A two-dimensional trion with unlike holes: a lower bound from the local energy, built term by term

Particles 1, 2 and 3 move in the xy plane with masses 10, 50 and 1 and charges 1, 1 and −1, and their centre of mass is at rest. The distances of 1 and 2 from 3 are a and b, and from each other u. Throughout, ∇² stands for Σ∇ᵢ²/mᵢ and ∇f·∇g for Σ∇ᵢf·∇ᵢg/mᵢ, summed over the moving particles. E is the ground-state energy. In units with ħ = 1, in which the Coulomb energy of unit charges at unit distance is 1,
  H = −∇²/2 + V, with V = −1/a − 1/b + 1/u.
A large variational calculation gives E ≈ −2.35617 (computed), and the continuum starts at −100/51. The task is to prove a lower bound without a basis set.

The configurations are |a − b| ≤ u ≤ a + b. The cosines of the triangle's angles at 1, 2 and 3 are c₁ = (a² + u² − b²)/(2au), c₂ = (b² + u² − a²)/(2bu) and c = (a² + b² − u²)/(2ab). The lowest state is unique and has no nodes, so it is a function of a, b and u. With Δ = ∇²,
  |∇a|² = 11/10, |∇b|² = 51/50, |∇u|² = 3/25, ∇a·∇b = c, ∇a·∇u = c₁/10, ∇b·∇u = c₂/50, Δa = 11/(10a), Δb = 51/(50b), Δu = 3/(25u).

The local energy of φ = exp(−S) is
  W = Hφ/φ = V + ΔS/2 − |∇S|²/2.
For any state ψ of this form, integration by parts gives ⟨ψ|H − W|ψ⟩ = ∫|∇ψ − ψ∇φ/φ|²/2 ≥ 0, so E ≥ inf W (Barta's inequality). Here S must be finite inside the region. It may have cusps, but no kink across a surface, which would add a delta function to W. W is concave in the coefficients of S, so optimizing them is a convex problem with one constraint for each configuration, and only a few constraints are active. Adding a multiple of f to S changes W at the rate Δf/2 − ∇S·∇f. It can raise the best bound by at most its coefficient times the sum of these rates, weighted by the active constraints' Lagrange multipliers. Limits are for ε → 0⁺. Where W diverges, the constraint is that its leading coefficient is not negative, and the rates are those of that coefficient. The rates use the printed coefficients. Multipliers and optimized values are only computed. The multipliers add up to 1, apart from those where W diverges, and negligible ones are left out. “Proved” means that W ≥ the bound, with its denominators cleared, was verified rigorously for all configurations by Bernstein subdivision. Proved bounds are rounded down, and the gaps and their percentages come from the bounds and E as printed.

Start with S = αa + βb + γu, for which
  W = (11α − 20)/(20a) + (51β − 100)/(100b) + (3γ + 50)/(50u) − 11α²/20 − 51β²/100 − 3γ²/50 − αβc − αγc₁/10 − βγc₂/50.
With γ = 0, β = 1.97 and α = 1.82, E ≥ −7.4 is proved, which leaves a gap of 5.0 to the computed E.
At the optimum, the active constraints are:
  (1) a = 1/ε + 0.5, b = 0.5, u = 1/ε (particle 1 far away, in line on the same side of 3): W → −0.55α² − αβ − 0.1αγ − 0.51β² + 0.02βγ − 0.06γ² + 1.02β − 2, multiplier 0.5
  (2) a = 0.5, b = 1/ε + 0.5, u = 1/ε (particle 2 far away, in line on the same side of 3): W → −0.55α² − αβ + 0.1αγ − 0.51β² − 0.02βγ − 0.06γ² + 1.1α − 2, multiplier 0.5
  (3) a = 0.5 + ε, b = ε, u = 0.5 (particle 2 at 3, in line on the same side of 3): εW → 0.51β − 1, multiplier 6.5
  (4) a = ε, b = 0.5 + ε, u = 0.5 (particle 1 at 3, in line on the same side of 3): εW → 0.55α − 1, multiplier 6.2
Constraint (1) lies on a = 1/ε + ℓ, b = ℓ, u = 1/ε for some ℓ, where
  W → (51β − 100)/(100ℓ) − 3(5α/6 − β/6 + γ)²/50 − 61(α + β)²/120.

Each new term comes from a scan of simple ones, with constants sized from the variational wave function. Every candidate in turn is added, with all the coefficients roughly optimized, and one is picked by how much of the gap it closes, with a penalty for a long Δf. The other candidates shown are sampled afterwards, favouring those that gain, but leaving out any that beat it or nearly tie. Pairs of the candidates shown are tried too, though some may be skipped. A pair is kept only if it looks clearly better than those tried that include the term picked and have no tiny coefficient. The search also tries dropping a term that it added earlier, or changing any constant in it. These tries are reported only when they are adopted.

Round 1. About 180 candidates are tried for a term δf, including these:
  f = ab/(a + b), Δf = (51a⁴ + 49a³b + 45ab³ − 100abu² + 55b⁴)/(50ab(a + b)³).
  f = ln(2 + b), Δf = 51/(25b(2 + b)²).
  f = a²/(2 + a), Δf = 22/(5(2 + a)) − 11a/(2(2 + a)²) + 11a²/(5(2 + a)³).
  f = a²/(5 + a + b + u), Δf = 22/(5(5 + a + b + u)) − 51a²/(50b(5 + a + b + u)²) − 3a²/(25u(5 + a + b + u)²) − a(55 + 40c + 4c₁)/(10(5 + a + b + u)²) + 2a²(56 + 50c + 5c₁ + c₂)/(25(5 + a + b + u)³).
  f = (b − u)³/(0.2 + a)², Δf = 153(b − u)²/(50b(0.2 + a)²) − 9(b − u)²/(25u(0.2 + a)²) + 3(57 − 2c₂)(b − u)/(25(0.2 + a)²) − 11(b − u)³/(5a(0.2 + a)³) + 6(b − u)²(c₁ − 10c)/(5(0.2 + a)³) + 33(b − u)³/(5(0.2 + a)⁴).
The rates are left out, because not all their weighted sums are reliable.
With all the coefficients optimized again:
  f | best δ | bound
  ab/(a + b) | 0.39 | −5.9
  ln(2 + b) | 0.15 | −7.3
  a²/(2 + a) | −0.063 | −7.3
  a²/(5 + a + b + u) | −1.0 | −7.3
  (b − u)³/(0.2 + a)² | no gain (meaning under about 1% of what is left to gain)
Some of their pairs, including the one that looked best, as δf + ηg:
  f | g | best δ, η | bound
  ab/(a + b) | (b − u)³/(0.2 + a)² | 0.43, −0.018 | −5.9
  ab/(a + b) | a²/(2 + a) | 0.44, −0.13 | −5.8
  ln(2 + b) | a²/(5 + a + b + u) | 5.4, −3.4 | −4.9
  ab/(a + b) | ln(2 + b) | 0.38, 0.049 | −5.9
Keep ln(2 + b) and a²/(5 + a + b + u), so that S = αa + βb + γu + δ ln(2 + b) + ηa²/(5 + a + b + u).
With η = −3.4, δ = 5, γ = 0.8, β = −0.5 and α = 1.87, E ≥ −5 is proved, which leaves a gap of 2.6.
At the optimum, the active constraints are:
  (1) a = 0.678, b = 0.101, u = 0.577 (in line on the same side of 3): multiplier 0.57
  (2) a = 0.08, b = 0.65, u = 0.57 (in line on the same side of 3): multiplier 0.37
  (3) a = 1/ε, b = 0.4, u = 1/ε + 0.4 (particle 1 far away, in line on opposite sides of 3): multiplier 0.06
Constraint (3) lies on a = 1/ε, b = ℓ, u = 1/ε + ℓ for some ℓ, where
  W → (204β − 51η − 400)/(400ℓ) + 51δ/(100ℓ(2 + ℓ)) − 51δ/(100(2 + ℓ)²) − 3(5α/6 + β/6 + γ + η/3 + δ/(6(2 + ℓ)))²/50 − 61(α − β + η − δ/(2 + ℓ))²/120.

Round 2. About 180 candidates are tried for a term ζf, including these:
  f = au/(a + b + u), Δf = (a⁴ + 6a³b − 2a³u + 10a²b² − 10ab²u − 100au³ − 5b⁴ + 10b²u² + 55bu³ + 50u⁴)/(50abu(a + b + u)²).
  f = (a − b)²/(3 + u)², Δf = 11(a − b)/(5a(3 + u)²) − 51(a − b)/(25b(3 + u)²) + 2(53 − 50c)/(25(3 + u)²) − 6(a − b)²/(25u(3 + u)³) + 4(a − b)(c₂ − 5c₁)/(25(3 + u)³) + 18(a − b)²/(25(3 + u)⁴).
  f = a(b − u)/(0.5 + b + u).
  f = u²/(0.5 + a + b)², Δf = 12/(25(0.5 + a + b)²) − 11u²/(5a(0.5 + a + b)³) − 51u²/(25b(0.5 + a + b)³) − 4u(5c₁ + c₂)/(25(0.5 + a + b)³) + 6u²(53 + 50c)/(25(0.5 + a + b)⁴).
  f = ab/(a + b).
  f = (a − b)²/(1 + u)², Δf = 11(a − b)/(5a(1 + u)²) − 51(a − b)/(25b(1 + u)²) + 2(53 − 50c)/(25(1 + u)²) − 6(a − b)²/(25u(1 + u)³) + 4(a − b)(c₂ − 5c₁)/(25(1 + u)³) + 18(a − b)²/(25(1 + u)⁴).
With all the coefficients optimized again:
  f | rates at (1), (2), (3) | weighted sum | best ζ | bound
  au/(a + b + u) | −0.96, 0.89, 1.2 | −0.15 | −0.35 | −4.85
  (a − b)²/(3 + u)² | −0.39, −0.54, 0 | −0.42 | −4.7 | −3.74
  a(b − u)/(0.5 + b + u) | 3.1, 0.64, −6.9 | 1.6 | 0.34 | −4.54
  u²/(0.5 + a + b)² | 1.6, 1.6, 0 | 1.5 | 0.45 | −4.35
  ab/(a + b) | 0.69, 1.9, −1.9 | 0.98 | 0.70 | −4.33
  (a − b)²/(1 + u)² | −2.0, −2.8, 0 | −2.2 | −0.94 | −3.62
Keep (a − b)²/(1 + u)², so that S = αa + βb + γu + δ ln(2 + b) + ηa²/(5 + a + b + u) + ζ(a − b)²/(1 + u)².
With ζ = −1, η = −2.9, δ = 4, γ = 0.5, β = −0.03 and α = 1.84, E ≥ −3.67 is proved, which leaves a gap of 1.3.
At the optimum, the active constraints are:
  (1) a = 0.689, b = 0.259, u = 0.572 (53° apart as seen from 3): multiplier 0.72
  (2) a = 0.254, b = 0.749, u = 0.591 (43° apart as seen from 3): multiplier 0.23
  (3) a = 1/ε, b = 0.4, u = 1/ε + 0.4 (particle 1 far away, in line on opposite sides of 3): multiplier 0.05
  (4) a = ε, b = 1/ε + ε, u = 1/ε (particle 1 at 3, particle 2 far away, in line on the same side of 3): εW → 0.55α − 1, multiplier 2.1
  (5) a = ε + ε², b = ε², u = ε (both at 3, in line on the same side of 3): ε²W → 0.51β + 0.255δ − 1, multiplier 2

Round 3. About 180 candidates are tried for a term κf, including these:
  f = 1/(0.5 + a + u), Δf = −11/(10a(0.5 + a + u)²) − 3/(25u(0.5 + a + u)²) + (61 + 10c₁)/(25(0.5 + a + u)³).
  f = u/(1 + a + b), Δf = 3/(25u(1 + a + b)) − (5c₁ + c₂)/(25(1 + a + b)²) − 11u/(10a(1 + a + b)²) − 51u/(50b(1 + a + b)²) + 2u(53 + 50c)/(25(1 + a + b)³).
  f = au/(1 + a + b + u).
  f = u²/(0.5 + a + b)².
One more from the sample is left out, because its weighted sum of rates is unreliable.
With all the coefficients optimized again:
  f | rates at (1), (2), (3), (4), (5) | weighted sum | best κ | bound
  1/(0.5 + a + u) | 0.77, 0.83, 0, 0, 0 | 0.75 | no gain
  u/(1 + a + b) | 0.55, 0.71, 0, 0, 0 | 0.56 | 1.6 | −2.84
  au/(1 + a + b + u) | −0.28, −0.26, 0.99, 0.28, 0 | 0.38 | no gain
  u²/(0.5 + a + b)² | 1.2, 1.4, 0, 0, 0 | 1.2 | 0.61 | −3.00
Keep u/(1 + a + b), so that S = αa + βb + γu + δ ln(2 + b) + ηa²/(5 + a + b + u) + ζ(a − b)²/(1 + u)² + κu/(1 + a + b).
With κ = 1.6, ζ = −0.8, η = −2.3, δ = 3.3, γ = −0.3, β = 0.35 and α = 1.83, E ≥ −2.86 is proved, which leaves a gap of 0.50.
At the optimum, the active constraints are:
  (1) a = 0.726, b = 0.276, u = 0.586 (50° apart as seen from 3): multiplier 0.45
  (2) a = 0.327, b = 0.99, u = 0.711 (26° apart as seen from 3): multiplier 0.29
  (3) a = 0.483, b = 0.094, u = 0.577 (in line on opposite sides of 3): multiplier 0.18
  (4) a = 0.055, b = 0.459, u = 0.514 (in line on opposite sides of 3): multiplier 0.06
  (5) a = 1/ε + 0.5, b = 0.5, u = 1/ε (particle 1 far away, in line on the same side of 3): multiplier 0.02
  (6) a = ε, b = 1/ε + ε, u = 1/ε (particle 1 at 3, particle 2 far away, in line on the same side of 3): εW → 0.55α − 1, multiplier 0.18

Round 4. About 170 candidates are tried for a term νf, including these:
  f = u²/(0.3 + u), Δf = 12/(25(0.3 + u)) − 3u/(5(0.3 + u)²) + 6u²/(25(0.3 + u)³).
  f = 1/(1 + a + b + u), Δf = −11/(10a(1 + a + b + u)²) − 51/(50b(1 + a + b + u)²) − 3/(25u(1 + a + b + u)²) + 2(56 + 50c + 5c₁ + c₂)/(25(1 + a + b + u)³).
  f = ln(0.3 − a + b + u), Δf = −11/(10a(0.3 − a + b + u)) + 51/(50b(0.3 − a + b + u)) + 3/(25u(0.3 − a + b + u)) − (56 − 50c − 5c₁ + c₂)/(25(0.3 − a + b + u)²).
  f = a²/(0.5 + b + u)², Δf = 22/(5(0.5 + b + u)²) − 51a²/(25b(0.5 + b + u)³) − 6a²/(25u(0.5 + b + u)³) − 4a(10c + c₁)/(5(0.5 + b + u)³) + 3a²(57 + 2c₂)/(25(0.5 + b + u)⁴).
  f = a²/(0.2 + a), Δf = 22/(5(0.2 + a)) − 11a/(2(0.2 + a)²) + 11a²/(5(0.2 + a)³).
  f = (a − b)²/(1 + a + b)³.
With all the coefficients optimized again:
  f | rates at (1), (2), (3), (4), (5), (6) | weighted sum | best ν | bound
  u²/(0.3 + u) | −0.016, 0.14, −0.084, −0.13, 0.0014, 0 | 0.011 | 15 | −2.70
  1/(1 + a + b + u) | 0.52, 0.45, −1.3, −2.5, 0, 0 | −0.020 | no gain
  ln(0.3 − a + b + u) | −0.14, −0.61, −3.7, −7.6, 3.4, 0 | −1.3 | −0.022 | −2.82
  a²/(0.5 + b + u)² | −0.60, 0.042, 2.4, 1.0, 0, 0 | 0.23 | 0.086 | −2.83
  a²/(0.2 + a) | −1.3, −0.57, 1.9, 6.2, −2.4, 0 | −0.084 | no gain
  (a − b)²/(1 + a + b)³ | 0.20, 0.23, 0.073, −1.5, 0, 0 | 0.080 | no gain
Keep u²/(0.3 + u), so that S = αa + βb + γu + δ ln(2 + b) + ηa²/(5 + a + b + u) + ζ(a − b)²/(1 + u)² + κu/(1 + a + b) + νu²/(0.3 + u).
With ν = 15, κ = 1.5, ζ = −0.84, η = −2.4, δ = 3.6, γ = −14.2, β = 0.2 and α = 1.83, E ≥ −2.72 is proved, which leaves a gap of 0.36.
The search went further, but those steps are left out, as each gained little or was not proved.

In all, S = 1.83a + 0.2b − 14.2u + 3.6 ln(2 + b) − 2.4a²/(5 + a + b + u) − 0.84(a − b)²/(1 + u)² + 1.5u/(1 + a + b) + 15u²/(0.3 + u)
gives E ≥ −2.72. The gap is 7.2% of the first one, and 92% of the binding energy. Optimized, all the terms give −2.70, and leaving out one that was added earlier would give:
  without ln(2 + b): −7.3
  without a²/(5 + a + b + u): −7.3
  without (a − b)²/(1 + u)²: −4.05
  without u/(1 + a + b): −3.47